Is there a bond in the 1sσ state of BHe⁶⁺?

An electron in ℝ³ has H = −½Δ − 5/r_A − 2/r_B in atomic units, with A and B fixed R apart. In ξ = (r_A+r_B)/R and η = (r_B−r_A)/R, the level that becomes 1s in the united atom, 1sσ, has axial angular momentum m = 0, no node in ξ and no node in η. With its energy E(R), does W = E + 10/R have a well, or dip under its limit at infinite R?

Bounds are rounded outwards (lower ones down, upper ones up), with R²E rounded down and distances after "good to" up. The percentage and the limit on t come from the printed numbers, and are rounded down.

At large R, 1sσ becomes A's n = 1 parabolic state with n₁ = 0, n₂ = 0, at −25/2. There W ≈ −25/2 + 8/R (uncertified), which repels at long range through the charges 2 and 4 of the fragments.

With E = −2p²/R², 2r_Ar_B(H−E) is the sum of X = −∂(ξ²−1)∂ + p²(ξ²−1) − 7Rξ on ξ > 1 and Y = −∂(1−η²)∂ + p²(1−η²) − 3Rη on |η| < 1. X's lowest eigenvalue α and Y's lowest β grow with p and cancel at the level, so 1sσ lies above a trial energy exactly when α + β > 0 there. On Laguerre and Legendre series, X and Y are diagonal plus a sum of squares. Dropping the squares beyond a cut gives exact floors under α and β, and zeroing the coefficients beyond it gives ceilings. At R = 6, cuts at N Laguerre and L Legendre terms give:
N | L | W ≥ | W ≤ | above −25/2?
2 | 4 | −36.59 | −6.05 | undecided
2 | 6 | −24.45 | −9.03 | undecided
2 | 8 | −14.59 | −10.60 | undecided
2 | 10 | −11.59 | −11.08 | yes
2 | 12 | −11.21 | −11.15 | yes
2 | 14 | −11.17 | −11.16 | yes

By the virial theorem the product RE falls as R grows, with slope −⟨−½Δ⟩. So a floor under E at R keeps W ≥ −25/2 inwards as far as (RE + 10)/(−25/2). From R = 6:
E(6) ≥ −12.9, so RW ≥ 6×(−12.9) + 10 = −67.4, good to 5.4.
E(5.4) ≥ −12.9, so RW ≥ 5.4×(−12.9) + 10 = −59.66, good to 4.78.
E(4.78) ≥ −13, so RW ≥ 4.78×(−13) + 10 = −52.14, good to 4.18.
E(4.18) ≥ −13, so RW ≥ 4.18×(−13) + 10 = −44.34, good to 3.55.
E(3.55) ≥ −13.1, so RW ≥ 3.55×(−13.1) + 10 = −36.505, good to 2.93.
E(2.93) ≥ −13.2, so RW ≥ 2.93×(−13.2) + 10 = −28.676, good to 2.3.
E(2.3) ≥ −13.4, so RW ≥ 2.3×(−13.4) + 10 = −20.82, good to 1.67.
E(1.67) ≥ −13.7, so RW ≥ 1.67×(−13.7) + 10 = −12.879, good to 1.04.
E(1.04) ≥ −14.5, so RW ≥ 1.04×(−14.5) + 10 = −5.08, good to 0.41.
E(0.41) ≥ −17.5, so RW ≥ 0.41×(−17.5) + 10 = 2.825, which isn't negative.
These 10 steps (50 ms) prove W ≥ −25/2 for all R ≤ 6. They exclude neither a well above −25/2 nor one beyond 6. The 8/R alone would allow steps of 8/(25/2) ≈ 0.64; the first is 0.6, and the shortest but the last 0.6.

As the lowest level of its symmetry, 1sσ also has a concave R²E, since in lengths scaled by R it is the minimum of expectation values that are linear in R. So its chords are floors, and 4 of them (with coefficients shown rounded) do the same work:
0 to 0.5: R²E from 0 to −4.16, so W ≥ 1.68/R ≥ 3.360
0.5 to 1: R²E from −4.16 to −14.52, so W ≥ 6.2/R² − 10.72/R ≥ −4.520
1 to 3: R²E from −14.52 to −118.51, so W ≥ 37.475/R² − 41.995/R ≥ −11.766
3 to 6: R²E from −118.51 to −462.01, so W ≥ 224.99/R² − 104.5/R ≥ −12.135

At R = 6, E ≤ −12.833 lies at least 0.333 under −25/2, which is at least 19.9% of the repulsion 10/6. Multiplying both charges by t and dividing R by t multiplies E by t² and the repulsion by t³, so 1sσ would dip under its limit for t < 0.199.